Which occupied and virtual blocks of T1 and T2 matter: 6 electrons in 6 orbitals of ethynol

Ethynol (C₂H₂O, SMILES C#CO, with its heavy atoms numbered from the left). Bond lengths in Å: C1–C2 1.20; C2–O 1.30; O–H5 0.96. We keep 6 electrons in 6 localized RHF/cc-pVDZ orbitals, and freeze the other 16. Filled in the mean field: 1 = σ(C2–O), 2 = σ(O–H5), 3 = π(C1–C2). Empty: 4 = π*(C1–C2), 5 = σ*(O–H5), 6 = σ*(C2–O).

H = Σ h_pq E_pq + ½ Σ (pq|rs)(E_pq E_rs − δ_qr E_ps), where E_pq = a_p†a_q + b_p†b_q, and a and b annihilate up and down electrons. Our bounds are for this finite model, defined by these rounded integrals, with h_pq = h_qp, (pq|rs) = (qp|rs) = (rs|pq) and all others zero. Repulsion integrals under 3 were replaced by their mean field. All energies are in millihartree.
h11 = −3796, h22 = −3427, h33 = −2073, h44 = −1898, h55 = −2106, h66 = −2454, h12 = −300, h15 = −43, h16 = 224, h25 = −397, h26 = 87, h34 = 347, h56 = 33
(11|11) = 866, (11|22) = 563, (11|33) = 354, (11|44) = 430, (11|55) = 477, (11|66) = 756, (22|22) = 853, (22|33) = 238, (22|44) = 291, (22|55) = 701, (22|66) = 527, (33|33) = 489, (33|44) = 482, (33|55) = 218, (33|66) = 380, (44|44) = 513, (44|55) = 260, (44|66) = 453, (55|55) = 667, (55|66) = 450, (66|66) = 723
(12|12) = 31, (13|13) = 11, (14|14) = 20, (15|15) = 20, (16|16) = 183, (24|24) = 5, (25|25) = 172, (26|26) = 24, (34|34) = 130, (36|36) = 16, (46|46) = 37, (56|56) = 17
(11|12) = 27, (11|16) = −87, (11|25) = 138, (11|26) = −32, (11|34) = −122, (11|56) = 15, (22|12) = 40, (22|15) = 28, (22|16) = −139, (22|25) = 95, (22|26) = −5, (22|34) = −61, (22|56) = 13, (33|16) = 67, (33|25) = 23, (33|26) = −16, (33|34) = 4, (44|16) = 67, (44|25) = 41, (44|26) = −19, (44|34) = −22, (44|56) = 4, (55|12) = 19, (55|15) = 20, (55|16) = −112, (55|25) = 12, (55|34) = −50, (55|56) = 16, (66|12) = 14, (66|15) = −4, (66|16) = −47, (66|25) = 130, (66|26) = −22, (66|34) = −124, (66|56) = 20
(12|15) = 20, (12|16) = −14, (12|25) = 12, (12|26) = −20, (12|56) = −16, (13|14) = −14, (13|36) = 13, (13|46) = −19, (14|36) = −16, (14|46) = 23, (15|25) = −7, (15|26) = −15, (15|56) = −15, (16|25) = −68, (16|26) = −8, (16|34) = −31, (16|56) = −9, (24|45) = 3, (24|46) = −5, (25|34) = −12, (25|56) = 9, (26|34) = 7, (26|56) = 17, (34|56) = −3, (36|46) = −22

We want the energy E of the lowest singlet to within 0.4, using only some blocks of the three-index conditions. A block takes each factor from one class of the mean field's orbitals: occupied (o), {1,2,3}; virtual (v), {4,5,6}. The variational 2-RDM (two-electron reduced density matrix) lower bound, or bootstrap, is a semidefinite program. Its unknowns are the one- and two-body moments (expectation values), and it minimizes ⟨H⟩ under conditions that the true state meets. The moments that it finds, the minimizer, need not be those of any state. They can be taken real, and averaged over spin rotations and the changes of orbitals' signs that leave H unchanged. We start with the sum rules ⟨N⟩ = 6, ⟨E_pq N⟩ = 6⟨E_pq⟩ and ⟨S²⟩ = 0, and with ⟨O†O⟩ ≥ 0 for every O that removes two electrons (the P condition), adds two (Q) or moves one (G). At each step we try further conditions, shortlist them, and from that list keep the cheapest that meets the target, or else the cheapest that gains at least nine tenths as much as the best. A new block can be a matrix of its own, or share one with other blocks, which adds the entries between them. If it joins the last matrix that we kept, we count only the rise in cost.

For orbital 1, say, α1 = a1†a1, β1 = b1†b1, α1′ = 1 − α1, n1 = E11, and m1 = 2 − n1. A configuration lists the number of electrons in each orbital. The upper bound comes from a truncated configuration-interaction (CI) trial state, here multireference CISD (up to two electrons moved from 222000 or 220200), at −11902.687. Its main configurations, with their weights rounded down, are 222000 96.3%, 220200 2.0%, 202020 0.66%, 022002 0.49%, 112011 0.17%, 121101 0.10%. We build several such states with the help of full CI, which is affordable here, and pick one with a small error. Full CI also guides the search, by showing how much is left to gain. Numbers are computed in floating point unless they are called proved. Proved bounds are rounded outwards. Unproved energies and gains can be off by 1 in their last digit, as we round them so that they add up. Working uses the printed numbers, an expectation value given without working uses the unrounded moments, and a 0 may be a small number rounded.

Step 1. P, Q and G give −11905.989, which leaves a gap of 3.302. We show a few of the moments, rounded, in units of 10⁻⁴. We mostly pick ones that differ a lot from the trial state's, or that a test below depends on.
moment | meaning | trial state | minimizer
m1m3 | holes in σ(C2–O) times holes in π(C1–C2) | 16 | 112
m2m3 | holes in σ(O–H5) times holes in π(C1–C2) | 10 | 309
m3n4 | holes in π(C1–C2) times electrons in π*(C1–C2) | 860 | 914
m3n5 | holes in π(C1–C2) times electrons in σ*(O–H5) | 9 | 321
m3n6 | holes in π(C1–C2) times electrons in σ*(C2–O) | 18 | 101
E61² | a pair from σ(C2–O) to σ*(C2–O) | −1414 | −1516
E61E52 | electrons from σ(C2–O) to σ*(C2–O) and from σ(O–H5) to σ*(O–H5) | 783 | 865
Against the trial state, the minimizer changes the terms of H that move no electrons by +3.96. Among the others, it saves most on moving a pair from σ(C2–O) to σ*(C2–O) (−1.86), then two electrons from σ(C2–O) and σ(O–H5) to σ*(O–H5) and σ*(C2–O) (−1.29), then a pair from σ(O–H5) to σ*(O–H5) (−1.27).
With K = n4 + n5 + n6 electrons excited, ⟨K(K − 1)⟩/⟨K⟩ would be 1 for double excitations alone. It is 1.03 in the trial state and 2.10 in the minimizer, whose excitations come in larger bunches.

To find the numbered tests, we scan thousands of simple three-index inequalities at the minimizer, and pick a few that it breaks, favouring short ones with a large estimated gain.

Erdahl's T2 condition is ⟨O†O + OO†⟩ ≥ 0 for any sum O of products of a creator followed by two annihilators. The three-body terms cancel.
(1) This tests the amplitude for moving two electrons from σ(C2–O) and π*(C1–C2) to π(C1–C2) and σ*(C2–O) with the T2 operators u = a1†a3a4, v = b6†a4b4 and w = b3†b1a4, writing (u,v) for ⟨u†v + vu†⟩.
(u,u) = ⟨α1′α3α4 + α1α3′α4′⟩ = ⟨α3′ − α1′α3′ + α1′α4 − α3′α4⟩ = 231 − 25 + 21 − 230 = −3, which is already impossible
(v,v) = ⟨α4β4β6′ + α4′β4′β6⟩ = ⟨β6 + α4β4 − α4β6 − β4β6⟩ = 76 + 228 − 21 − 18 = 265
(w,w) = ⟨β1β3′α4 + β1′β3α4′⟩ = ⟨β1′ − β1′β3′ − β1′α4 + β3′α4⟩ = 75 − 25 − 24 + 227 = 253
(u,v) = ⟨−a3†b6†b4a1⟩ = −54
(u,w) = ⟨a3†b3†b1a1⟩ = 20
(v,w) = ⟨−b1†b6†b4b3⟩ = −1
For O = 10u + 2v − w, (O,O) = 100(−3) + 4(265) + 253 + 40(−54) − 20(20) − 4(−1) = −1543, which is impossible. The trial state gives 364.

T1 is like T2, but for products of three annihilators.
(2) This tests the amplitude for moving two electrons from σ(C2–O) and π*(C1–C2) to π(C1–C2) and σ*(C2–O) with the T1 operators u = a3a4b6, v = a1a4b4 and w = a3b4a6.
(u,u) = ⟨α3α4β6 + α3′α4′β6′⟩ = ⟨α3′ − α3′α4 − α3′β6 + α4β6⟩ = 231 − 230 − 28 + 21 = −6, which is already impossible
(v,v) = ⟨α1α4β4 + α1′α4′β4′⟩ = ⟨α1′ − α1′α4 − α1′β4 + α4β4⟩ = 75 − 21 − 24 + 228 = 258
(w,w) = ⟨α3β4α6 + α3′β4′α6′⟩ = ⟨α3′ − α3′β4 − α3′α6 + β4α6⟩ = 231 − 227 − 23 + 21 = 2
(u,v) = ⟨a3†b6†b4a1⟩ = 54
(u,w) = ⟨−a4†b6†b4a6⟩ = −3
(v,w) = ⟨−a3†a6†a4a1⟩ = −48
For O = 5u − v − w, (O,O) = 25(−6) + 258 + 2 − 10(54) − 10(−3) + 2(−48) = −496, which is impossible. The trial state gives 57.

A condition's cost is its number of Lagrange multipliers: one for an equation or inequality, and r(r + 1)/2 for each spin block with r rows, which makes 2034 for P, Q and G. Its least eigenvalue is that of its matrix at the current minimizer, in the moments' units, with a row for each distinct product of operators. Its gain is the rise in the bound when we add it and solve again.
condition | cost | least eigenvalue | gain
T1 on ooo | 37 | 9716 | 0.000
T1 on oov | 423 | −15 | 1.628
T1 on ovv | 423 | −23 | 1.607
T1 on vvv | 37 | 9716 | 0.000
T2 on o†oo | 423 | −2.6 | 0.015
T2 on o†ov | 1863 | −27 | 1.638
T2 on o†vv | 423 | 9697 | 0.000
T2 on v†oo | 423 | 9702 | 0.000
T2 on v†ov | 1863 | −26 | 1.752
T2 on v†vv | 423 | −2.0 | 0.013
We keep T1 on oov, and the gap falls to 1.674.

Step 2.
moment | meaning | trial state | minimizer
m1n4 | holes in σ(C2–O) times electrons in π*(C1–C2) | 18 | 66
m3n4 | holes in π(C1–C2) times electrons in π*(C1–C2) | 860 | 896
m3n5 | holes in π(C1–C2) times electrons in σ*(O–H5) | 9 | 298
n4n5 | electrons in π*(C1–C2) times electrons in σ*(O–H5) | 9 | 295
E52² | a pair from σ(O–H5) to σ*(O–H5) | −1631 | −1709
⟨K(K − 1)⟩/⟨K⟩ is 1.94, against 1.03 in the trial state.

(3) This tests the amplitude for moving two electrons from σ(C2–O) and π*(C1–C2) to π(C1–C2) and σ*(C2–O) with the T1 operators u = a1b4a6, v = a3a4b4 and w = a3a6b6.
(u,u) = ⟨α1β4α6 + α1′β4′α6′⟩ = ⟨α1′ − α1′β4 − α1′α6 + β4α6⟩ = 69 − 17 − 66 + 16 = 2
(v,v) = ⟨α3α4β4 + α3′α4′β4′⟩ = ⟨α3′ − α3′α4 − α3′β4 + α4β4⟩ = 232 − 225 − 223 + 219 = 3
(w,w) = ⟨α3α6β6 + α3′α6′β6′⟩ = ⟨α3′ − α3′α6 − α3′β6 + α6β6⟩ = 232 − 20 − 21 + 64 = 255
(u,v) = ⟨−a1†a6†a4a3⟩ = −2
(u,w) = ⟨−a3†b6†b4a1⟩ = −40
(v,w) = ⟨a6†b6†b4a4⟩ = 33
For O = 10u − 5v + 2w, (O,O) = 100(2) + 25(3) + 4(255) − 100(−2) + 40(−40) − 20(33) = −765, which is impossible. The trial state gives 438.

(4) This tests the amplitude for moving a pair from π(C1–C2) to π*(C1–C2) with the T2 operators u = b5†a4b4 and v = b5†a3b3.
(u,u) = ⟨α4β4β5′ + α4′β4′β5⟩ = ⟨β5 + α4β4 − α4β5 − β4β5⟩ = 91 + 219 − 75 − 72 = 163
(v,v) = ⟨α3β3β5′ + α3′β3′β5⟩ = ⟨1 − α3′ − β3′ − β5 + α3′β3′ + α3′β5 + β3′β5⟩ = 10000 − 232 − 232 − 91 + 223 + 75 + 74 = 9817
(u,v) = ⟨a4†b4†b3a3⟩ = −1456
For O = 7u + v, (O,O) = 49(163) + 9817 + 14(−1456) = −2580, which is impossible. The trial state gives 3689.

From here on we list a block on its own only if its least eigenvalue is negative, and among the six lowest for single blocks. We try only a few shared matrices: up to five that add a block to the last matrix that we kept and, from step 3, up to two that pair new blocks of the other type, T1 or T2. Where there are more to choose from, we compare their least eigenvalues, and favour low ones. We solve with 12 conditions, and list 6.
condition | cost | least eigenvalue | gain
T1 on ovv | 423 | −9.8 | 0.211
T2 on o†ov | 1863 | −6.1 | 0.189
T2 on v†ov | 1863 | −11 | 0.309
T1 on oov and ooo in one matrix | 262 | −0.59 | 0.012
T1 on oov and ovv in one matrix | 1233 | −13 | 0.392
T1 on oov and vvv in one matrix | 262 | −56 | 0.479
The last addition has cut the gain of T2 on o†ov from 1.638 to 0.189. We keep T1 on oov and vvv in one matrix, and the gap falls to 1.195.

Step 3. The unit is now 10⁻⁵.
moment | meaning | trial state | minimizer
m1m3 | holes in σ(C2–O) times holes in π(C1–C2) | 162 | 404
m2n5 | holes in σ(O–H5) times electrons in σ*(O–H5) | 2957 | 3164
m3n5 | holes in π(C1–C2) times electrons in σ*(O–H5) | 94 | 1581
n4n5 | electrons in π*(C1–C2) times electrons in σ*(O–H5) | 94 | 1554
E52² | a pair from σ(O–H5) to σ*(O–H5) | −16314 | −16822
⟨K(K − 1)⟩/⟨K⟩ is 1.49, against 1.03 in the trial state.

(5) This tests the amplitude for moving an electron from π(C1–C2) to π*(C1–C2) with the T2 operators u = b3†a1a6, v = b4†a1a6 and w = b1†a3a6.
(u,u) = ⟨α1β3′α6 + α1′β3α6′⟩ = ⟨α1′ − α1′β3′ − α1′α6 + β3′α6⟩ = 710 − 129 − 668 + 94 = 7
(v,v) = ⟨α1β4′α6 + α1′β4α6′⟩ = ⟨α6 + α1′β4 − α1′α6 − β4α6⟩ = 732 + 95 − 668 − 106 = 53
(w,w) = ⟨β1′α3α6 + β1α3′α6′⟩ = ⟨α3′ − β1′α3′ + β1′α6 − α3′α6⟩ = 2269 − 129 + 581 − 110 = 2611
(u,v) = ⟨b4†b3α1′ − b4†b3α6⟩ = −17 − 8 = −25
(u,w) = ⟨−a3†b3†b1a1⟩ = −142
(v,w) = ⟨−a3†b4†b1a1⟩ = −14
For O = 18u + 7v + w, (O,O) = 324(7) + 49(53) + 2611 + 252(−25) + 36(−142) + 14(−14) = −4132, which is impossible. The trial state gives 10844.

(6) This tests the amplitude for moving two electrons from σ(C2–O) and σ*(O–H5) to σ(O–H5) and σ*(C2–O) with the T1 operators u = a1a5b6, v = a2a5b6 and w = a2a6b6.
(u,u) = ⟨α1α5β6 + α1′α5′β6′⟩ = ⟨α1′ − α1′α5 − α1′β6 + α5β6⟩ = 710 − 94 − 581 + 106 = 141
(v,v) = ⟨α2α5β6 + α2′α5′β6′⟩ = ⟨α2′ − α2′α5 − α2′β6 + α5β6⟩ = 870 − 838 − 117 + 106 = 21
(w,w) = ⟨α2α6β6 + α2′α6′β6′⟩ = ⟨α2′ − α2′α6 − α2′β6 + α6β6⟩ = 870 − 91 − 117 + 580 = 1242
(u,v) = ⟨−a2†a1 + a2†a1α5 + a2†a1β6⟩ = −212 + 101 + 75 = −36
(u,w) = ⟨a2†a6†a5a1⟩ = 379
(v,w) = ⟨−a6†a5α2′ + a6†a5β6⟩ = −36 + 38 = 2
For O = 3u + 3v − w, (O,O) = 9(141) + 9(21) + 1242 + 18(−36) − 6(379) − 6(2) = −234, which is impossible. The trial state gives 366.

We solve with 12 conditions, and list 7.
condition | cost | least eigenvalue | gain
T1 on ovv | 423 | −42 | 0.044
T2 on o†ov | 1863 | −35 | 0.065
T2 on v†ov | 1863 | −44 | 0.062
T1 on oov, vvv and ooo in one matrix | 327 | −7.8 | 0.022
T1 on oov, vvv and ovv in one matrix | 1458 | −77 | 0.228
T2 on o†vv and v†ov in one matrix | 3987 | −187 | 0.156
T2 on o†ov and v†vv in one matrix | 3987 | −60 | 0.172
We keep T1 on oov, vvv and ovv in one matrix, and the gap falls to 0.967.

Step 4. The unit is now 10⁻⁴.
moment | meaning | trial state | minimizer
m2m3 | holes in σ(O–H5) times holes in π(C1–C2) | 10 | 141
m3n5 | holes in π(C1–C2) times electrons in σ*(O–H5) | 9 | 147
n4n5 | electrons in π*(C1–C2) times electrons in σ*(O–H5) | 9 | 142
E52² | a pair from σ(O–H5) to σ*(O–H5) | −1631 | −1681
E61E52 | electrons from σ(C2–O) to σ*(C2–O) and from σ(O–H5) to σ*(O–H5) | 783 | 819
Against the trial state, the minimizer changes the terms of H that move no electrons by +2.12. Among the others, it saves most on moving a pair from σ(O–H5) to σ*(O–H5) (−0.85), then two electrons from σ(C2–O) and σ(O–H5) to σ*(O–H5) and σ*(C2–O) (−0.56), then a pair from σ(C2–O) to σ*(C2–O) (−0.50).
⟨K(K − 1)⟩/⟨K⟩ is 1.43, against 1.03 in the trial state.

We solve with 10 conditions, and list 5.
condition | cost | least eigenvalue | gain
T2 on o†ov | 1863 | −1.6 | 0.020
T2 on v†ov | 1863 | −2.0 | 0.029
T1 on oov, vvv, ovv and ooo in one matrix | 552 | −1.9 | 0.137
T2 on o†vv and v†ov in one matrix | 3987 | −17 | 0.120
T2 on v†oo and v†vv in one matrix | 1656 | −5.0 | 0.012
We keep T1 on oov, vvv, ovv and ooo in one matrix, and the gap falls to 0.830.

Step 5.
moment | meaning | trial state | minimizer
m2m3 | holes in σ(O–H5) times holes in π(C1–C2) | 10 | 148
m3n5 | holes in π(C1–C2) times electrons in σ*(O–H5) | 9 | 150
n4n5 | electrons in π*(C1–C2) times electrons in σ*(O–H5) | 9 | 143
E52² | a pair from σ(O–H5) to σ*(O–H5) | −1631 | −1679
E61² | a pair from σ(C2–O) to σ*(C2–O) | −1414 | −1444
⟨K(K − 1)⟩/⟨K⟩ is 1.46, against 1.03 in the trial state.

We solve with 8 conditions, and list 4.
condition | cost | least eigenvalue | gain
T2 on o†ov | 1863 | −0.99 | 0.007
T2 on v†ov | 1863 | −2.7 | 0.046
T2 on o†vv and v†ov in one matrix | 3987 | −17 | 0.131
T2 on v†oo and v†vv in one matrix | 1656 | −5.5 | 0.013
The last addition has raised the gain of T2 on v†ov from 0.029 to 0.046. We keep T2 on o†vv and v†ov in one matrix, and the gap falls to 0.699.

Step 6.
moment | meaning | trial state | minimizer
m2m3 | holes in σ(O–H5) times holes in π(C1–C2) | 10 | 84
m3n5 | holes in π(C1–C2) times electrons in σ*(O–H5) | 9 | 87
n4n5 | electrons in π*(C1–C2) times electrons in σ*(O–H5) | 9 | 80
E52² | a pair from σ(O–H5) to σ*(O–H5) | −1631 | −1671
E61E52 | electrons from σ(C2–O) to σ*(C2–O) and from σ(O–H5) to σ*(O–H5) | 783 | 818
⟨K(K − 1)⟩/⟨K⟩ is 1.26, against 1.03 in the trial state.

We solve with 8 conditions, and list 5.
condition | cost | least eigenvalue | gain
T2 on o†ov | 1863 | −0.14 | 0.001
T2 on o†vv, v†ov and o†oo in one matrix | 2934 | −10 | 0.144
T2 on o†vv, v†ov and o†ov in one matrix | 7209 | −3.5 | 0.107
T2 on o†vv, v†ov and v†oo in one matrix | 2934 | −1.6 | 0.026
T2 on o†vv, v†ov and v†vv in one matrix | 2934 | −1.6 | 0.032
We keep T2 on o†vv, v†ov and o†oo in one matrix, and the gap falls to 0.555.

Step 7.
moment | meaning | trial state | minimizer
m2m3 | holes in σ(O–H5) times holes in π(C1–C2) | 10 | 28
m3n5 | holes in π(C1–C2) times electrons in σ*(O–H5) | 9 | 28
n4n5 | electrons in π*(C1–C2) times electrons in σ*(O–H5) | 9 | 26
E52² | a pair from σ(O–H5) to σ*(O–H5) | −1631 | −1669
E61² | a pair from σ(C2–O) to σ*(C2–O) | −1414 | −1438
Against the trial state, the minimizer changes the terms of H that move no electrons by +1.53. Among the others, it saves most on moving a pair from σ(O–H5) to σ*(O–H5) (−0.65), then a pair from σ(C2–O) to σ*(C2–O) (−0.44), then two electrons from σ(C2–O) and σ(O–H5) to σ*(O–H5) and σ*(C2–O) (−0.37).

We solve with 6 conditions, and list 3.
condition | cost | least eigenvalue | gain
T2 on o†vv, v†ov, o†oo and o†ov in one matrix | 8910 | −2.1 | 0.124
T2 on o†vv, v†ov, o†oo and v†oo in one matrix | 3744 | −0.50 | 0.009
T2 on o†vv, v†ov, o†oo and v†vv in one matrix | 3744 | −0.41 | 0.047
We keep T2 on o†vv, v†ov, o†oo and o†ov in one matrix, and the gap falls to 0.431.

We stop here, at our limit of seven steps.

T2′ extends T2 by letting each of its two squares add its own single annihilators, on any of the same orbitals, to O.
These seven additions cost 18526, and fall short of the target. Leaving out each matrix in turn would lose 0.024 and 0.399. For comparison, P, Q and G would leave 0.830 with all of T1 at a cost of 2695, or 0.342 with all of T2′ at a cost of 30201.

For the conditions that we kept, the Lagrange multipliers write H as a constant plus terms with nonnegative expectation values (a sum-of-squares certificate, too long to print). Rounding them and the trial state, checking in exact arithmetic and rounding the result outwards proves −11903.118 ≤ E ≤ −11902.686.
Evaluating the certificate in the trial state shows where the remaining gap is, rounded so as to add up: 0.018 in P, 0.017 in Q, 0.158 in G, 0.021 in T1 on oov, vvv, ovv and ooo in one matrix and 0.217 in T2 on o†vv, v†ov, o†oo and o†ov in one matrix. Full CI gives −11902.990, so 0.303 of the gap is the trial state's own error.